How much do the electrons of Ra⁴⁴⁺ repel?

Ra⁴⁴⁺ (ruthenium-like radium) has 44 electrons and a fixed nucleus, with H = Σᵢ(−½∇ᵢ² − 88/rᵢ) + W (continuum, nonrelativistic, atomic units), where W sums 1/rᵢⱼ over 946 pairs. Bound ⟨W⟩ and ⟨Σ1/rᵢ⟩ in an exact ground state, of energy E.

Bounds are rounded outwards (lower ones down, upper ones up). The gap and percentages come from the printed numbers.

The Hartree–Fock determinant [Kr] 4d⁸ ³F gives E ≤ −21849. So for any number t, a lower bound L on H + tW gives, in the ground state, t⟨W⟩ ≥ L − E ≥ L + 21849. Smearing the 44 electrons to Gaussians of width s lowers their repulsion, and their difference from a screening charge (charges q shaped like exp(−r²/a²)) has a positive Coulomb energy. Dropping that square gives Onsager's inequality W ≥ Σᵢu(rᵢ) − D, with u(r) = maxₛ[Σq erf(r/√(a² + s²))/r − 1/(√(2π)s)] and D = ΣΣqq′/√(π(a² + a′²)). That leaves independent electrons, whose lowest levels we add up. At t = 0, (q, a) = (1.6, 0.016), (5.3, 0.045), (15.7, 0.11), (21.3, 0.29) gives D ≤ 4859.37 (the unrounded sum of self-energies near 63.8, 249, 894, 624 and cross terms near 200, 255, 132, 790, 434, 1217). At a few radii, with one term for each Gaussian and the smeared electron's self-energy last, adding the terms as rounded:

r | best s | u(r) | screened charge 88 − ru
0.01 | 0.012 | 83 + 126 + 160 + 83 − 33 = 419 | 83.8
0.02 | 0.014 | 65 + 120 + 158 + 83 − 28 = 398 | 80.0
0.05 | 0.023 | 31.6 + 88.9 + 147.8 + 81.8 − 17.3 = 332.8 | 71.4
0.1 | 0.037 | 16.0 + 52.2 + 122.0 + 79.1 − 10.8 = 258.5 | 62.2
0.2 | 0.067 | 8.0 + 26.5 + 76.3 + 70.1 − 6.0 = 174.9 | 53.0
0.5 | 0.17 | 3.20 + 10.60 + 31.38 + 41.09 − 2.35 = 83.92 | 46.0
1 | 0.42 | 1.60 + 5.30 + 15.68 + 21.18 − 0.95 = 42.81 | 45.2

Lower bounds on the filled levels of −½∇² − 88/r + u are 1s² −3469.15, 2s² −663.46, 2p⁶ −645.18, 3s² −220.95, 3p⁶ −212.05, 3d¹⁰ −195.12, 4s² −100.60, 4p⁶ −96.49, 4d⁸ −88.94, so E ≥ −17293.36 − 4859.37 ≥ −22153. That gap, 304 or 1.4% of the upper bound's size, gets divided by t, so t can't be small, while a large t distorts the atom.

The ground state's kinetic energy is |E| (virial theorem), so rescaling it gives the sharper 2|E| − t⟨W⟩ ≤ 2√(|E||L|). As |E| − √(|E||L|) grows with |E| here, 21849 may stand for |E|. The table shows both versions.

t | L | ⟨W⟩, plain | ⟨W⟩, rescaled
−1 | −27104 | ≤ 5255 | ≤ 4973
−0.95 | −26834 | ≤ 5248 | ≤ 4979
−0.7 | −25516 | ≤ 5239 | ≤ 5036
−0.5 | −24506 | ≤ 5314 | ≤ 5162
−0.3 | −23534 | ≤ 5617 | ≤ 5513
−0.15 | −22832 | ≤ 6554 | ≤ 6482
0.15 | −21497 | ≥ 2346 | ≥ 2356
0.3 | −20865 | ≥ 3280 | ≥ 3317
0.5 | −20061 | ≥ 3576 | ≥ 3652
0.7 | −19300 | ≥ 3641 | ≥ 3754
1 | −18252 | ≥ 3597 | ≥ 3758
1.5 | −16846 | ≥ 3335 | ≥ 3551

At t = −1, the repulsion is gone, and L = −88²(2/2 + 8/8 + 18/18 + 16/32). Hence ⟨W⟩ ≤ 2(21849 − √(21849 × 27104))/(−1) ≤ 4973.

At t = 1, with u and D multiplied by 2, (q, a) = (1.9, 0.018), (6.7, 0.054), (17.8, 0.16), (16.9, 0.54) gives 2D ≤ 7208.23 (the unrounded sum of self-energies near 160, 663, 1580, 422 and cross terms near 505, 474, 134, 1594, 471, 1205) and, per electron, the lower bounds 1s² −3190.89, 2s² −459.86, 2p⁶ −429.31, 3s² −83.99, 3p⁶ −71.39, 3d¹⁰ −47.45, 4s² −12.58, 4p⁶ −8.62, 4d⁸ −2.32, so H + tW ≥ −11043.62 − 7208.23 ≥ −18252. Hence ⟨W⟩ ≥ 2(21849 − √(21849 × 18252))/1 ≥ 3758.

So 3758 ≤ ⟨W⟩ ≤ 4973, around the determinant's 4695. The width is 26% of that value and 4.0 times the energy gap, and rescaling removed 24% of the plain interval. The virial theorem also gives 88⟨Σ1/rᵢ⟩ = ⟨W⟩ + 2|E|, so ⟨Σ1/rᵢ⟩ is between (3758 + 43698)/88 ≥ 539 and (4973 + 44306)/88 ≤ 560. The determinant has 2 × 87.4 + 2 × 20.7 + 6 × 20.7 + 2 × 8.2 + 6 × 8.2 + 10 × 8.1 + 2 × 4.0 + 6 × 4.0 + 8 × 3.9 ≈ 550, subshell by subshell. The ratio of repulsion to nuclear attraction, ⟨W⟩/(⟨W⟩ + 2|E|), lies between 0.078 and 0.103.